A lower bound worked in full for H₂NBr, (4e, 4o)

The model geometry is Cs, with these bond lengths in Å: N–Br 1.89; each N–H 1.02. Angles: H1–N–H2 105°, H1–N–Br 104°. H is the Coulomb Hamiltonian of 4 electrons in the 4 natural orbitals of a ¹A′ CASSCF/cc-pVDZ solution, with 20 inner orbitals (15 a′, 5 a″) kept full.

Orbitals (Cs labels; main atomic weights):
1 (a′): σ(N–H); N 2p 54%, H 1s 33%
2 (a″): σ(N–H); N 2p 61%, H 1s 38%
3 (a′): σ*(N–H); H 1s 53%, N 2s 19%, non-valence 11%
4 (a″): σ*(N–H); H 1s 59%, N 2p 35%

With E_pq = Σ_σ a†_pσ a_qσ, and leaving out the constant energy of the nuclei and inner orbitals, H = Σ h_pq E_pq + ½ Σ (pq|rs)(E_pq E_rs − δ_qr E_ps). The integrals below, rounded to whole millihartrees (mEh), define this finite model, whose lower bounds say nothing about the continuum. Those not related to them by permutation symmetry are zero.
h₁₁ = −2584, h₂₂ = −2334, h₃₃ = −1545, h₄₄ = −1470, h₁₃ = −343, h₂₄ = 275
(11|11) = 687, (22|22) = 600, (33|33) = 672, (44|44) = 646, (11|22) = 591, (11|33) = 657, (11|44) = 594, (22|33) = 580, (22|44) = 601, (33|44) = 610
(12|12) = 113, (13|13) = 155, (14|14) = 48, (23|23) = 61, (24|24) = 147, (34|34) = 122
(11|13) = 136, (11|24) = −79, (12|14) = 25, (12|23) = −36, (12|34) = −107, (13|22) = 85, (13|24) = −118, (13|33) = 135, (13|44) = 100, (14|23) = −53, (14|34) = −35, (22|24) = −93, (23|34) = 46, (24|33) = −76, (24|44) = −117

Enclose its lowest singlet energy E by a trial state and a certificate short enough to check.

Energy bounds are rounded outwards (lower ones down, upper ones up), and floors on eigenvalues and the certificate's constant are rounded down. Gaps come from the printed energies.

The determinant Φ with occupations |2200⟩ has E₀ = 2h₁₁ + 2h₂₂ + (11|11) + (22|22) + 4(11|22) − 2(12|12) = −6411. These orthogonal functions have its spin:
E₃₁E₄₂Φ, with squared norm 4 and coupling to Φ 4(13|24) − 2(14|23) = −366
E₃₁²Φ/2, with coupling to Φ (13|13) = 155, lies −2h₁₁ + 2h₃₃ − (11|11) + (33|33) − 4(11|22) + 4(22|33) + 2(12|12) − 2(23|23) = 2123 above it
E₄₂²Φ/2, with coupling to Φ (24|24) = 147
E₃₂²Φ/2, with coupling to Φ (23|23) = 61
E₄₁²Φ/2, with coupling to Φ (14|14) = 48
On Φ and these, H − E₀ has the lower triangle [0; −366, 8964; 155, −258, 2123; 147, −258, 0, 1916; 61, 320, 113, 122, 1830; 48, 320, 122, 113, 0, 2159]. The coefficients 1, 0.04, −0.06, −0.07, −0.03, −0.02 give E ≤ −6411 − 37.2242/1.0162 ≤ −6447.63. Full CI, which is numerically exact, gives E ≤ −6454.507, so the correlation energy E₀ − E is 43.507 mEh.

On 4 electrons, H is a sum over pairs of K = (h + h′)/3 + v, where h and h′ act on the pair's two electrons and v is their repulsion. A singlet has on average 3 singlet and 3 triplet pairs. Each costs at least K's lowest eigenvalue for its spin (the D condition). The normalized pair 11 has 2×(−2584)/3 + 687 = −1035.7, and 12 has (−2584 − 2334)/3 + 591 ± 113. Here are K's blocks, as rounded lower triangles, each with a floor on its eigenvalues that was proved by exact elimination.
Singlet 11, 13, 22, 24, 33, 44: [−1035.7; 30.6, −564.3; 113.0, −50.9, −956.0; 35.4, −160.0, −1.9, −520.0; 155.0, 29.2, 61.0, 65.1, −358.0; 48.0, −49.5, 147.0, −35.8, 122.0, −334.0] ≥ −1136.9
Singlet 12, 14, 23, 34: [−935.3; 37.7, −709.3; −65.3, −225.0, −652.0; −171.0, −49.3, 61.7, −273.0] ≥ −984.8
Triplet 12, 14, 23, 34: [−1161.3; −12.3, −805.3; −6.7, 11.0, −774.0; −65.0, 20.7, 30.3, −517.0] ≥ −1168.2
Triplet 13, 24: [−874.3; −54.0, −814.0] ≥ −906.1
So E ≥ −3×1136.9 − 3×1168.2 = −6915.3, a gap of 1059% of the correlation energy.

Holes give the Q condition. The full shell has the Fock elements F₁₁ = −2584 + 687 + 2×591 − 113 + 2×657 − 155 + 2×594 − 48 = 1471, F₂₂ = −2334 + 600 + 2×591 − 113 + 2×580 − 61 + 2×601 − 147 = 1489, F₃₃ = −1545 + 672 + 2×657 − 155 + 2×580 − 61 + 2×610 − 122 = 2483, F₄₄ = −1470 + 646 + 2×594 − 48 + 2×601 − 147 + 2×610 − 122 = 2469, F₁₃ = 369 and F₂₄ = −316, and the energy tr(h + F) = −21. Its 4 holes have −F for h and the same repulsion, and form 3 singlet and 3 triplet pairs.
Singlet 11, 13, 22, 24, 33, 44: [−293.7; 18.4, −506.0; 113.0, −50.9, −392.7; 35.4, −160.0, 17.4, −571.3; 155.0, 17.0, 61.0, 65.1, −983.3; 48.0, −49.5, 147.0, −16.5, 122.0, −1000.0] ≥ −1138.4
Singlet 12, 14, 23, 34: [−282.7; 51.3, −671.3; −74.0, −225.0, −683.0; −171.0, −58.0, 75.3, −918.7] ≥ −972.7
Triplet 12, 14, 23, 34: [−508.7; 1.3, −767.3; 2.0, 11.0, −805.0; −65.0, 12.0, 16.7, −1162.7] ≥ −1170.3
Triplet 13, 24: [−816.0; −54.0, −865.3] ≥ −900.1
So E ≥ −21 − 3×1138.4 − 3×1170.3 = −6947.1, a gap of 1132%.

Subtracting squares first does better. Let γ_pq = ⟨E_pq⟩ and Γ_pq,rs = Σ_στ ⟨a†_pσ a†_qτ a_sτ a_rσ⟩ = Γ_qp,sr = Γ_rs,pq in a real state, so that ⟨H⟩ = Σ h_pq γ_pq + ½ Σ (pr|qs) Γ_pq,rs. ‖B‖² is ⟨B†B⟩ summed over any spin components, and P†_pq = a†_p↑a†_q↓ + a†_q↑a†_p↓ (one term if p = q).
s₁ = ‖P†₁₂ − 0.22P†₂₃ − 0.1P†₃₄‖² = 2.1168 − γ₁₁ − 1.0484γ₂₂ − 0.0584γ₃₃ − 0.01γ₄₄ + 0.44γ₁₃ − 0.044γ₂₄ + Γ₁₂,₁₂ + Γ₁₂,₂₁ + 0.0484Γ₂₃,₂₃ + 0.0484Γ₂₃,₃₂ + 0.01Γ₃₄,₃₄ + 0.01Γ₃₄,₄₃ − 0.44Γ₁₂,₂₃ − 0.44Γ₁₂,₃₂ − 0.2Γ₁₂,₃₄ − 0.2Γ₁₂,₄₃ + 0.044Γ₂₃,₃₄ + 0.044Γ₂₃,₄₃
s₂ = ‖P†₂₂ + 0.83P†₁₁ + 0.11P†₃₃ + 0.1P†₄₄‖² = 1.711 − 0.6889γ₁₁ − γ₂₂ − 0.0121γ₃₃ − 0.01γ₄₄ + 0.34445Γ₁₁,₁₁ + 0.5Γ₂₂,₂₂ + 0.00605Γ₃₃,₃₃ + 0.005Γ₄₄,₄₄ + 0.83Γ₁₁,₂₂ + 0.0913Γ₁₁,₃₃ + 0.083Γ₁₁,₄₄ + 0.11Γ₂₂,₃₃ + 0.1Γ₂₂,₄₄ + 0.011Γ₃₃,₄₄
s₃ = ‖P†₂₂ − 0.27P†₁₃ − 0.16P†₂₄ + 0.09P†₄₄‖² = 1.2051 − 0.0729γ₁₁ − 1.0256γ₂₂ − 0.0729γ₃₃ − 0.0337γ₄₄ + 0.3488γ₂₄ + 0.0729Γ₁₃,₁₃ + 0.0729Γ₁₃,₃₁ + 0.5Γ₂₂,₂₂ + 0.0256Γ₂₄,₂₄ + 0.0256Γ₂₄,₄₂ + 0.00405Γ₄₄,₄₄ − 0.54Γ₁₃,₂₂ + 0.0864Γ₁₃,₂₄ + 0.0864Γ₁₃,₄₂ − 0.0486Γ₁₃,₄₄ − 0.32Γ₂₂,₂₄ + 0.09Γ₂₂,₄₄ − 0.0288Γ₂₄,₄₄
s₄ = ‖E₂₄ − 0.99E₁₃ − 0.17E₃₁ + 0.15E₄₂‖² = 0.0289γ₁₁ + 0.0225γ₂₂ + 0.9801γ₃₃ + γ₄₄ + 1.009Γ₁₃,₃₁ + 1.0225Γ₂₄,₄₂ + 0.3366Γ₁₁,₃₃ − 0.637Γ₁₂,₃₄ − 2.031Γ₁₄,₃₂ + 0.3Γ₂₂,₄₄
s₅ = ‖E₃₄ − 0.81E₁₂ − 0.71E₁₄‖² = 0.6561γ₂₂ + 1.5041γ₄₄ + 1.1502γ₂₄ + 0.6561Γ₁₂,₂₁ + 0.5041Γ₁₄,₄₁ + Γ₃₄,₄₃ + 1.1502Γ₁₂,₄₁ − 1.62Γ₁₄,₂₃ − 1.42Γ₁₄,₄₃
s₆ = ‖P†₁₁ − 0.83P†₂₂ + 0.08P†₃₃ − 0.04P†₄₄‖² = 1.6969 − γ₁₁ − 0.6889γ₂₂ − 0.0064γ₃₃ − 0.0016γ₄₄ + 0.5Γ₁₁,₁₁ + 0.34445Γ₂₂,₂₂ + 0.0032Γ₃₃,₃₃ + 0.0008Γ₄₄,₄₄ − 0.83Γ₁₁,₂₂ + 0.08Γ₁₁,₃₃ − 0.04Γ₁₁,₄₄ − 0.0664Γ₂₂,₃₃ + 0.0332Γ₂₂,₄₄ − 0.0032Γ₃₃,₄₄
s₇ = ‖E₂₃ − 0.71E₁₄ + 0.05E₃₂ − 0.05E₄₁‖² = 0.0025γ₁₁ + 0.0025γ₂₂ + γ₃₃ + 0.5041γ₄₄ + 0.5066Γ₁₄,₄₁ + 1.0025Γ₂₃,₃₂ + 0.071Γ₁₁,₄₄ − 0.171Γ₁₂,₄₃ − 1.425Γ₁₃,₄₂ + 0.1Γ₂₂,₃₃
s₈ = ‖E₁₄ + 0.48E₂₁ − 0.47E₄₃‖² = 0.2304γ₁₁ + 0.2209γ₃₃ + γ₄₄ + 0.2304Γ₁₂,₂₁ + Γ₁₄,₄₁ + 0.2209Γ₃₄,₄₃ + 0.96Γ₁₁,₂₄ − 0.94Γ₁₃,₄₄ − 0.4512Γ₁₄,₂₃
s₉ = ‖E₁₄ − 0.69E₁₂ + 0.16E₃₄‖² = 0.4761γ₂₂ + 1.0256γ₄₄ − 1.38γ₂₄ + 0.4761Γ₁₂,₂₁ + Γ₁₄,₄₁ + 0.0256Γ₃₄,₄₃ − 1.38Γ₁₂,₄₁ − 0.2208Γ₁₄,₂₃ + 0.32Γ₁₄,₄₃
s₁₀ = ‖E₁₃ + 0.99E₂₄ + 0.03E₃₁ + 0.01E₄₂‖² = 0.0009γ₁₁ + 0.0001γ₂₂ + γ₃₃ + 0.9801γ₄₄ + 1.0009Γ₁₃,₃₁ + 0.9802Γ₂₄,₄₂ + 0.06Γ₁₁,₃₃ + 0.0794Γ₁₂,₃₄ + 1.9806Γ₁₄,₃₂ + 0.0198Γ₂₂,₄₄

In ⟨H⟩ − 167s₁ − 226s₂ − 130s₃ − 264s₄ − 62.3s₅ − 93s₆ − 208s₇ − 47.7s₈ − 20.5s₉ − 9s₁₀, these coefficients change:
constant: −2.1168×167 − 1.711×226 − 1.2051×130 − 1.6969×93 ≥ −1054.67
γ₁₁: −2584 + 167 + 0.6889×226 + 0.0729×130 − 0.0289×264 + 93 − 0.0025×208 − 0.2304×47.7 − 0.0009×9 ≈ −2177.98
γ₂₂: −2334 + 1.0484×167 + 226 + 1.0256×130 − 0.0225×264 − 0.6561×62.3 + 0.6889×93 − 0.0025×208 − 0.4761×20.5 − 0.0001×9 ≈ −1792.62
γ₃₃: −1545 + 0.0584×167 + 0.0121×226 + 0.0729×130 − 0.9801×264 + 0.0064×93 − 208 − 0.2209×47.7 − 9 ≈ −2008.72
γ₄₄: −1470 + 0.01×167 + 0.01×226 + 0.0337×130 − 264 − 1.5041×62.3 + 0.0016×93 − 0.5041×208 − 47.7 − 1.0256×20.5 − 0.9801×9 ≈ −2001.64
γ₁₃: −686 − 0.44×167 = −759.48
γ₂₄: 550 + 0.044×167 − 0.3488×130 − 1.1502×62.3 + 1.38×20.5 ≈ 468.64
Γ₁₁,₁₁: 343.5 − 0.34445×226 − 0.5×93 ≈ 219.15
Γ₁₂,₁₂: 591 − 167 = 424
Γ₁₂,₂₁: 113 − 167 − 0.6561×62.3 − 0.2304×47.7 − 0.4761×20.5 ≈ −115.63
Γ₁₃,₁₃: 657 − 0.0729×130 ≈ 647.52
Γ₁₃,₃₁: 155 − 0.0729×130 − 1.009×264 − 1.0009×9 ≈ −129.86
Γ₁₄,₄₁: 48 − 0.5041×62.3 − 0.5066×208 − 47.7 − 20.5 ≈ −156.98
Γ₂₂,₂₂: 300 − 0.5×226 − 0.5×130 − 0.34445×93 ≈ 89.97
Γ₂₃,₂₃: 580 − 0.0484×167 ≈ 571.92
Γ₂₃,₃₂: 61 − 0.0484×167 − 1.0025×208 ≈ −155.6
Γ₂₄,₂₄: 601 − 0.0256×130 ≈ 597.67
Γ₂₄,₄₂: 147 − 0.0256×130 − 1.0225×264 − 0.9802×9 ≈ −135.09
Γ₃₃,₃₃: 336 − 0.00605×226 − 0.0032×93 ≈ 334.34
Γ₃₄,₃₄: 610 − 0.01×167 = 608.33
Γ₃₄,₄₃: 122 − 0.01×167 − 62.3 − 0.2209×47.7 − 0.0256×20.5 ≈ 46.97
Γ₄₄,₄₄: 323 − 0.005×226 − 0.00405×130 − 0.0008×93 ≈ 321.27
Γ₁₁,₂₂: 113 − 0.83×226 + 0.83×93 = 2.61
Γ₁₁,₂₄: 50 − 0.96×47.7 ≈ 4.21
Γ₁₁,₃₃: 155 − 0.0913×226 − 0.3366×264 − 0.08×93 − 0.06×9 ≈ 37.52
Γ₁₁,₄₄: 48 − 0.083×226 + 0.04×93 − 0.071×208 ≈ 18.19
Γ₁₂,₂₃: −72 + 0.44×167 = 1.48
Γ₁₂,₃₂: 170 + 0.44×167 = 243.48
Γ₁₂,₃₄: −236 + 0.2×167 + 0.637×264 − 0.0794×9 ≈ −35.15
Γ₁₂,₄₁: 50 − 1.1502×62.3 + 1.38×20.5 ≈ 6.63
Γ₁₂,₄₃: −106 + 0.2×167 + 0.171×208 ≈ −37.03
Γ₁₃,₂₂: −72 + 0.54×130 = −1.8
Γ₁₃,₂₄: −214 − 0.0864×130 ≈ −225.23
Γ₁₃,₄₂: −106 − 0.0864×130 + 1.425×208 ≈ 179.17
Γ₁₃,₄₄: −70 + 0.0486×130 + 0.94×47.7 ≈ −18.84
Γ₁₄,₂₃: −214 + 1.62×62.3 + 0.4512×47.7 + 0.2208×20.5 ≈ −87.03
Γ₁₄,₃₂: −236 + 2.031×264 − 1.9806×9 ≈ 282.36
Γ₁₄,₄₃: −70 + 1.42×62.3 − 0.32×20.5 ≈ 11.91
Γ₂₂,₂₄: −186 + 0.32×130 = −144.4
Γ₂₂,₃₃: 61 − 0.11×226 + 0.0664×93 − 0.1×208 ≈ 21.52
Γ₂₂,₄₄: 147 − 0.1×226 − 0.09×130 − 0.3×264 − 0.0332×93 − 0.0198×9 ≈ 30.23
Γ₂₃,₃₄: 92 − 0.044×167 ≈ 84.65
Γ₂₃,₄₃: −152 − 0.044×167 ≈ −159.35
Γ₂₄,₄₄: −234 + 0.0288×130 ≈ −230.26
Γ₃₃,₄₄: 122 − 0.011×226 + 0.0032×93 ≈ 119.81
Sharing each, unrounded, among its equal moments gives new integrals, and a new K.
Singlet 11, 13, 22, 24, 33, 44: [−1013.68; 13.32, −877.91; 2.61, −1.27, −1015.15; 2.98, −23.03, 8.35, −802.17; 37.52, 11.91, 21.52, 65.05, −670.48; 18.19, −13.32, 30.23, −52.36, 119.81, −691.89] ≥ −1018.98
Singlet 12, 14, 23, 34: [−1015.16; 2.42, −956.19; −4.10, 97.67, −850.80; −36.09, −20.63, 40.76, −681.49] ≥ −1019.04
Triplet 12, 14, 23, 34: [−783.91; −4.21, −642.23; 5.58, −184.69, −539.59; 0.94, −32.53, 43.89, −775.43] ≥ −784.05
Triplet 13, 24: [−618.18; −202.20, −531.99] ≥ −781.83
So E ≥ −1054.67 − 3×1019.04 − 3×784.05 = −6463.94, a gap of 22%, and with the short trial state −6463.94 ≤ E ≤ −6447.63.

What each square buys, with the weights optimized afresh each time:
square | E ≥ with those up to it | E ≥ with all but it
s₁ | −6751 | −6545.5
s₂ | −6608.9 | −6678
s₃ | −6546.5 | −6481.3
s₄ | −6510.4 | −6537.1
s₅ | −6492.6 | −6498.8
s₆ | −6480.3 | −6477.1
s₇ | −6472.5 | −6470.1
s₈ | −6468.0 | −6469.0
s₉ | −6463.7 | −6468.0
s₁₀ | −6463.6 | −6463.7

A semidefinite program over all squares of aa, a†a† and a†a (DQG) certifies −6455.742 (a gap of 2.8%, in 0.03 s). Adding T1 and T2′, the sums of two squares of cubic operators whose three-electron terms cancel, gives −6454.532 (a gap of 0.057%, in 0.09 s).